Young-diagram inequalities for the SU(3) ladder with decorated rungs

For each n ∈ ℤ, the sites aₙ, bₙ and cₙ have three states (colours), P swaps two sites, and

H = Σₙ [P(aₙ, aₙ₊₁) + P(cₙ, cₙ₊₁) + P(aₙ, bₙ) + P(bₙ, cₙ)].

Bound the ground-state energy per cell, e, in exact rationals.

Bounds and percentage ranges are rounded outwards (lower ends down, upper ends up), but values after ≈ are rounded to the nearest. The gap and percentages come from the printed bounds.

Averaged over n, let x = ⟨P(aₙ, aₙ₊₁) + P(cₙ, cₙ₊₁)⟩/2 and y = ⟨P(aₙ, bₙ) + P(bₙ, cₙ)⟩/2, so that e = 2x + 2y. A block here is two groups of sites, with one coupling inside each and one between them. The sum P(A) of all swaps in a group equals Σ(column − row) over the boxes of its Young diagram, which has at most three rows and is written by row lengths. The swaps across are P(A; B) = P(A ∪ B) − P(A) − P(B), and α⊗β → γ gives the diagrams of A, B and A ∪ B. A block's lowest level, averaged over its images under the lattice's symmetries, is a linear inequality on the means, and a linear program combines these.

Single bonds give x ≥ −1 and y ≥ −1, so e ≥ −2 − 2 = −4. Such blocks of three gain nothing in x and y alone.

Blocks of four sites:
- P(a₁, b₂, a₃; a₂) is least for [21]⊗[1] → [211], at −2 − 0 = −2, so 2x + y ≥ −2 (the last optimum had −3).
Then e = (2x + y) + y ≥ −2 − 1 = −3. An optimal point is x = −1/2, y = −1. Such blocks of five or six gain nothing in x and y alone.

Bring in the uncoupled p = ⟨P(aₙ, cₙ)⟩, which must cancel in the end:
- P(a₁, b₂, c₂, a₃; a₂) is least for [22]⊗[1] → [221], at −2 − 0 = −2, tied with [31]⊗[1] → [311], so 2x + y + p ≥ −2.
- 2P(a₁, c₁; b₁) − P(a₁, c₁) is least for [11]⊗[1] → [111], at 2(−3 + 1) − (−1) = −3, tied with [2]⊗[1] → [21], so 4y − p ≥ −3.
Then e = (3/4)(2x + y) + (1/4)(2x + y + p) + (1/4)(4y − p) ≥ −3/2 − 1/2 − 3/4 = −11/4 = −2.75. An optimal point is x = −5/8, y = −3/4, p = 0.

All two-group blocks of up to six among seven consecutive sites (ordered a₁, b₁, c₁, a₂, …), with 10 unknowns, give e ≥ −84/31 ≈ −2.7097 from 6 inequalities, a separate certificate that is not printed. The uncoupled p was picked with hindsight, by trying subsets of the means in this program's certificate.

From above, take products of antisymmetrized blocks. A swap is −1 inside one, and between blocks its mean is the chance of equal colours. Periods of 1, 2, 3 and 4 cells were searched.
- Single sites, repeated every two cells: give colour 1 to a₁, c₁, b₂ and colour 2 to b₁, a₂, c₂. Then x = 0 and y = 0, so e ≤ 0.
- Pairs, repeated every two cells: antisymmetrize a₁b₁ in colours {1, 2} and b₂c₂ in colours {1, 2}; give colour 3 to c₁, a₂. Then x = 0 and y = (−2×1 + 2×0)/4 = −1/2, so e ≤ −1.
- Up to three sites, repeated every cell: antisymmetrize a₁b₁c₁ in a singlet. Then x = 1/3 and y = −1, so e ≤ −4/3 ≈ −1.3333.

Numerically, weighted clusters of 9 sites certify e ≥ −2.462 (0.5 s for the best cluster tried), and a matrix-product state of bond dimension 32 certifies e ≤ −2.244 (5 s). The gap between the rational bounds −84/31 (from all two-group blocks) and −4/3 is 1.376, about 38% of the best upper bound's depth below the infinite-temperature energy of 4/3. By the numerical bounds, the rational lower bound's own error is 17 to 34% of that gap.

The matrix-product state has x = −0.358, y = −0.764 and p = −0.156 (uncertified). Its excess over −11/4, which includes its own error, is the sum of each inequality's slack times its multiplier:

inequality | slack | multiplier | product
2x + y ≥ −2 | 0.520 | 3/4 | 0.390
2x + y + p ≥ −2 | 0.364 | 1/4 | 0.091
4y − p ≥ −3 | 0.100 | 1/4 | 0.025

These products, from the rounded means, add up to 0.506.

With coupling J on the y bonds, e = 2x + 2Jy. Leaving out the uncoupled pairs, the inequalities above give:

J | optimal x, y | e ≥
0 to 1/2 | −1, 0 | −2
1/2 to 4 | −1/2, −1 | −1 − 2J